Seven quantum particles joined as a network of 11 bonds: bounds from springs

Seven distinguishable particles of mass 1 move in the two-dimensional continuum at zero total momentum. They are bonded along 12, 13, 16, 17, 26, 34, 35, 37, 45, 57, 67, and H = Σpᵢ²/2mᵢ + Σ_bonds v(r), with ħ = 1. Bound the ground-state energy E for v = ln r and v = r^(3/2).

Bounds are rounded outwards (lower ones down, upper ones up), and the constants in their formulas in the safe direction. Percentages come from the printed numbers.

If the kinetic energy is at least Σap², with each p conjugate to its bond, then E is at least the sum of the lowest levels e(a) of ap² + v. The naive split divides each particle's 1/2m equally among its bonds. Any springs kr²/2 on the bonds give a split that wastes nothing: if their ground state has ⟨r²⟩ = D on a bond, then a = kD²/2 and p = Σₗ⟨rₗ·r⟩pₗ/⟨r²⟩ (optimized Hall–Post). In the tables D, a and e are rounded down in turn, and sums count each bond of a row. For k = 1 the normal modes' z = ω² solve (z − 4)(z² − 8z + 14)(z³ − 10z² + 28z − 18) = 0, and are 0.914, 2.59, 3.57, 4, 5.41, 5.51, so Σω = ΣD ≈ 11.13.
bonds | naive a | D | a
12, 34 | 1/8 + 1/4 = 3/8 | 1.073304 | 0.575990
13 | 1/8 + 1/8 = 1/4 | 0.984146 | 0.484271
16, 35 | 1/8 + 1/6 = 7/24 | 0.961353 | 0.462099
17, 37 | 1/8 + 1/8 = 1/4 | 0.926431 | 0.429137
26, 45 | 1/4 + 1/6 = 5/12 | 1.098396 | 0.603236
57, 67 | 1/6 + 1/8 = 7/24 | 1.012961 | 0.513044

For v = ln r, scaling gives e(a) ≥ 0.526508 + (ln a)/2. The best springs obey k ∝ 1/D, solved by iteration (0.06 s) and rounded.
bond | naive e | e at k = 1 | tuned k | D | a | e
12 (×2) | 0.0360 | 0.2506 | 0.8 | 1.18397 | 0.56071 | 0.2372
13 | −0.1667 | 0.1639 | 0.93 | 1.01726 | 0.48119 | 0.1607
16 (×2) | −0.0896 | 0.1405 | 0.94 | 1.01255 | 0.48187 | 0.1614
17 (×2) | −0.1667 | 0.1035 | 1 | 0.94951 | 0.45078 | 0.1281
26 (×2) | 0.0887 | 0.2737 | 0.78 | 1.22083 | 0.58126 | 0.2552
57 (×2) | −0.0896 | 0.1928 | 0.89 | 1.06386 | 0.50365 | 0.1835
Summing over bonds gives E ≥ −0.6091 (naive), 2.0861 (k = 1) and 2.0915 (tuned k). Parabolas α + 1.11 kr²/2 that touch v lie above it, so envelope theory gives Σα + Σω ≤ −5.3876 + 10.4413 × √1.11, and E ≤ 5.6130. A Gaussian with variances sD has ⟨H⟩ ≤ 2.6104/s + 5.5 ln s + 1.0372, so E ≤ 2.4384 at s = 0.475. Write it as exp(−ρ²/4s). Any function of this hyperradius ρ sees at most −0.87014∇² + 11 ln ρ − 12.158 in 12 dimensions, the operator that reproduces those terms, so E ≤ 2.3644.
Thus 2.0915 ≤ E ≤ 2.3644. Relative to ⟨T⟩ = 5.5, the three splits fall short by 54%, 5.1% and 5.0%, and the envelope misses by 59%. Tuning the springs closes 2% of the gap left at k = 1.

For v = r^(3/2), scaling gives e(a) ≥ 1.88446 a^(3/7). The best springs obey k ∝ 1/D^(1/4), solved by iteration (0.06 s) and rounded.
bond | naive e | e at k = 1 | tuned k | D | a | e
12 (×2) | 1.237 | 1.487673 | 0.96 | 1.093447 | 0.573900 | 1.485357
13 | 1.040 | 1.381099 | 0.98 | 0.991893 | 0.482087 | 1.378426
16 (×2) | 1.111 | 1.353636 | 0.99 | 0.970839 | 0.466551 | 1.359209
17 (×2) | 1.040 | 1.311378 | 1 | 0.931053 | 0.433429 | 1.316983
26 (×2) | 1.294 | 1.517434 | 0.95 | 1.121740 | 0.597692 | 1.511442
57 (×2) | 1.111 | 1.415687 | 0.98 | 1.022026 | 0.511823 | 1.414242
Summing over bonds gives E ≥ 12.626 (naive), 15.552715 (k = 1) and 15.552892 (tuned k). Parabolas α + 1.62 kr²/2 that touch v lie above it, so envelope theory gives Σα + Σω ≤ 2.351 + 10.991 × √1.62, and E ≤ 16.341. A Gaussian with variances sD has ⟨H⟩ ≤ 2.74759/s + 17.3072 s^(3/4), so E ≤ 15.570 at s = 0.412. Functions of its hyperradius see at most −0.915864∇² + 2.72601 ρ^(3/2) in 12 dimensions, so E ≤ 15.565.
Thus 15.552892 ≤ E ≤ 15.565. Relative to the best upper bound, the three splits fall short by 19%, 0.079% and 0.078%, and the envelope misses by 5.0%. Tuning the springs closes 1% of the gap left at k = 1.